Weighted Anderson clusters for the spin-(1, ½, 1) Heisenberg chain of edge-sharing pentagons

Each cell n ∈ ℤ has spins aₙ, bₙ and cₙ of lengths 1, ½ and 1 (ħ = 1), and

H = Σₙ [aₙ·bₙ₊₁ − 1.5 (bₙ·cₙ + cₙ·aₙ₊₁) + 0.5 aₙ·bₙ].

Bound the ground-state energy per cell, e, by sharing each coupling among its copies in a finite cluster, equally and then optimally.

Gaps come from the printed, rounded bounds.

If the translates of K add up to H, then e is at least K's lowest level. All bounds are verified and rounded outwards. On the consecutive sites a₁, b₁, c₁, a₂, b₂ (written a₁…b₂), equal shares give

K = a₁·b₂ − (3/2) (b₁·c₁ + c₁·a₂) + (1/4) (a₁·b₁ + a₂·b₂).

The sectors of K begin at −0.372 for total spin 0 (4 multiplets), −2.189 for 1 (9), −3.3372 for 2 (8), −3.221 for 3 (4) and −1.5 for 4 (1). So e ≥ −3.338.

The lowest multiplet has ⟨a₁·b₁⟩ = −0.59 and ⟨a₂·b₂⟩ = 0.12. To first order, moving part of a positive coupling to a copy with a higher mean raises the level. Optimizing and rounding gives

K = a₁·b₂ − 1.5 b₁·c₁ − 1.5 c₁·a₂ + 0.16 a₁·b₁ + 0.34 a₂·b₂.

For total spin 3, with a₁ + b₁, a₁ + b₁ + c₁ and a₁ + b₁ + c₁ + a₂ of lengths (½, 3/2, 5/2), (3/2, 3/2, 5/2), (3/2, 5/2, 5/2) or (3/2, 5/2, 7/2), the matrix is [[−68/75, −17√5/30, −√105/105, −2√21/21], [−17√5/30, 31/60, −67√21/210, −4√105/105], [−√105/105, −67√21/210, 59/140, −3√5/175], [−2√21/21, −4√105/105, −3√5/175, −1061/350]]. The sectors of K begin at −0.458 for total spin 0, −2.189 for 1, −3.278 for 2, −3.280 for 3 and −1.5 for 4. So e ≥ −3.280. This cluster's −3.279 in the table below uses the shares before rounding.

Matrix-product states of bond dimension χ give e ≤ −2.875 (χ = 2), −2.960 (χ = 4), −2.976 (χ = 8), −2.988 (χ = 16), −2.993 (χ = 32) and −2.994 (χ = 48). For 9 of the 13 clusters tried, picked by their results, the table has the lower bound with equal shares, that level's total spin, and the bound with optimized shares. A gap is the distance to −2.994 as a fraction of |e| ≈ 2.994.

cluster | spins | states | equal shares | total spin | gap | optimized | gap | time
a₁…b₂ | 5 | 108 | −3.338 | 2 | 11% | −3.279 | 9.5% | 0.01 s
c₁…b₃ | 6 | 324 | −3.184 | 1 | 6.3% | −3.147 | 5.1% | 0.04 s
b₁…b₃ | 7 | 648 | −3.181 | 3/2 | 6.2% | −3.142 | 4.9% | 0.07 s
a₁…a₃ | 7 | 972 | −3.190 | 3 | 6.5% | −3.175 | 6.0% | 0.06 s
c₁…c₃ | 7 | 972 | −3.151 | 2 | 5.2% | −3.128 | 4.5% | 0.06 s
a₁…b₃ | 8 | 1944 | −3.163 | 7/2 | 5.6% | −3.090 | 3.2% | 0.2 s
c₁…a₄ | 8 | 2916 | −3.139 | 2 | 4.8% | −3.119 | 4.2% | 0.2 s
c₁…b₄ | 9 | 5832 | −3.148 | 5/2 | 5.1% | −3.078 | 2.8% | 0.3 s
c₁…c₄ | 10 | 17496 | −3.145 | 3/2 | 5.0% | −3.076 | 2.7% | 2 s

So −3.076 ≤ e ≤ −2.994. The lower bound comes from the row c₁…c₄, by a separate certificate that is not printed. The cluster a₁…a₃, which cuts a₀·b₁, c₀·a₁ on the left and a₂·b₃, a₃·b₄, a₃·b₃ on the right, leaves an optimized gap of 0.181, which is 1.4 times the 0.134 of c₁…c₃, which cuts a₁·b₂, b₁·c₁ on the left and a₃·b₄, c₃·a₄ on the right. On a₁…b₃ optimizing gains 0.073. With the rest kept equal, reweighting aₙ·bₙ₊₁ alone recovers 5% of the unrounded gain; bₙ·cₙ and cₙ·aₙ₊₁ alone, 20%; aₙ·bₙ alone, 81% (separate gains need not add up).

On c₁…c₄, the rounded shares below, listed from left to right, prove e ≥ −3.077. This cluster's −3.076 in the table above uses the shares before rounding. At the optimum, some state of the lowest level gives all copies of a term one mean. The means are uncertified.

term | copies' means at equal shares | new shares | common mean at the optimum | trial state
aₙ·bₙ₊₁ | −0.86, −0.84 | 0.52, 0.48 | −0.833 | −0.787
bₙ·cₙ | 0.48, 0.45, 0.48 | −0.38, −0.86, −0.26 | 0.474 | 0.461
cₙ·aₙ₊₁ | 0.96, 0.95, 0.99 | −0.44, −0.77, −0.29 | 0.970 | 0.968
aₙ·bₙ | −0.60, 0.26, −0.47 | 0.1, 0.27, 0.13 | −0.155 | −0.128

With coupling J on aₙ·bₙ, the cluster a₁…b₂ has these rounded best shares. The upper bounds use χ ≤ 16.

J | equal-share bound | shares of aₙ·bₙ | e ≥ | e ≤
0.25 | −3.287 | 0.08, 0.17 | −3.259 | −2.965
0.75 | −3.404 | 0.25, 0.5 | −3.327 | −3.032
1 | −3.488 | 0.3, 0.7 | −3.383 | −3.103
1.5 | −3.707 | 0.4, 1.1 | −3.597 | −3.342